The first electron miniband of a CdTe/CdMgTe superlattice with three layers in 10 nm

At zero in-plane momentum, an electron's envelope u(z) has H = −(d/dz) p (d/dz) + V, with p = (38.1/m) meV nm² for a relative mass m. These model layers repeat without end:

layer | material | d (nm) | V (meV) | m
1 | Cd0.7Mg0.3Te | 2 | 360 | 0.12
2 | CdTe | 6 | 0 | 0.1
3 | Cd0.9Mg0.1Te | 2 | 120 | 0.11

Enclose miniband 1 for all Bloch vectors, in meV.

All bounds are rounded outwards (lower ones down, upper ones up). Widths, gaps and percentages come from the printed bounds.

A free (Neumann) cut lets u jump, so it can only lower the levels. A hard (Dirichlet) one forces u = 0, and can only raise them. Neither leaves any dependence on the Bloch vector. Cutting all three interfaces leaves boxes with levels V + p(jπ/d)², from j = 0 if free and j = 1 if hard. Here p ≈ 317.5, 381.0, 346.36 and pπ²/d² ≈ 783.4, 104.5, 854.6. Rounded outwards, the free levels start 0, 104 and the hard ones 105, 418.

Each level is certified by a count. A layer's solution with end values u and w gives ⟨H − E⟩ = a(u² + w²) − 2buw, where q = √(|E − V|/p), a = pq cot qd and b = pq/sin qd (hyperbolic if E < V). Adding these forms gives an exact Schur complement, a cyclic matrix in which neighbouring interfaces couple by −b (the last by +b if u is antiperiodic). So the levels below E number Σ ⌊qd/π⌋, over layers with E > V, plus that matrix's negative pivots (Wittrick–Williams).

By Floquet theory the bottom of miniband 1 is the first periodic level. At E = 43.9, with p and q unrounded in the later columns:

layer | E − V | q | qd | a | b
1 | −316.1 | 0.9978 | 1.996 | 328.73 | 87.75
2 | 43.9 | 0.3394 | 2.037 | −65.02 | 144.76
3 | −76.1 | 0.4687 | 0.937 | 221.17 | 150.19

From the interface before layer 1, the diagonal is 549.90, 263.71, 156.15 and the corner entry −150.19. These rounded entries have pivots 550, 250, 1.1, of the same signs as the exact ones, so the count is 0 + 0 = 0 and the bottom is above 43.9.

The top of miniband 1 is the first antiperiodic level. At E = 49:

layer | E − V | q | qd | a | b
1 | −311 | 0.9897 | 1.979 | 326.46 | 88.51
2 | 49 | 0.3586 | 2.152 | −89.70 | 163.45
3 | −71 | 0.4528 | 0.906 | 218.11 | 151.60

From the interface before layer 1, the diagonal is 544.57, 236.76, 128.41 and the corner entry 151.60. These rounded entries have pivots 545, 222, −0.44, of the same signs as the exact ones, so the count is 0 + 1 = 1 and the top is below 49.

Bisecting on the same count gives the levels for each choice of cut:

cut at | bottom ≥ | top ≤ | excess over the last row's width | time
every interface | 0 | 105 | 2008% | –
middle of layer 1 only | 43.05 | 49.86 | 37% | 52 ms on average
middle of layer 2 only | 39 | 146 | 2049% | –
middle of layer 3 only | 34.9 | 56.9 | 342% | –
no cut | 43.99 | 48.97 | – | 29 ms

The free cut in layer 1 loses about 0.94 at the bottom. Adding γu² just after it and subtracting γu² just before it changes nothing in the uncut crystal, but makes the bound 43.74 at γ = 58, 43.98 at γ = 120 and 41.82 at γ = 230 meV nm. These γ are chosen from the uncut crystal's edge state, as about half, once and twice its p(du/dz)/u ≈ 117 there.

With no cut, the bottom is also at most 44.00 and the top at least 48.96, so the width lies in [4.96, 4.98]. Miniband 2 starts in [159.81, 159.82], so the gap above lies in [110.84, 110.86].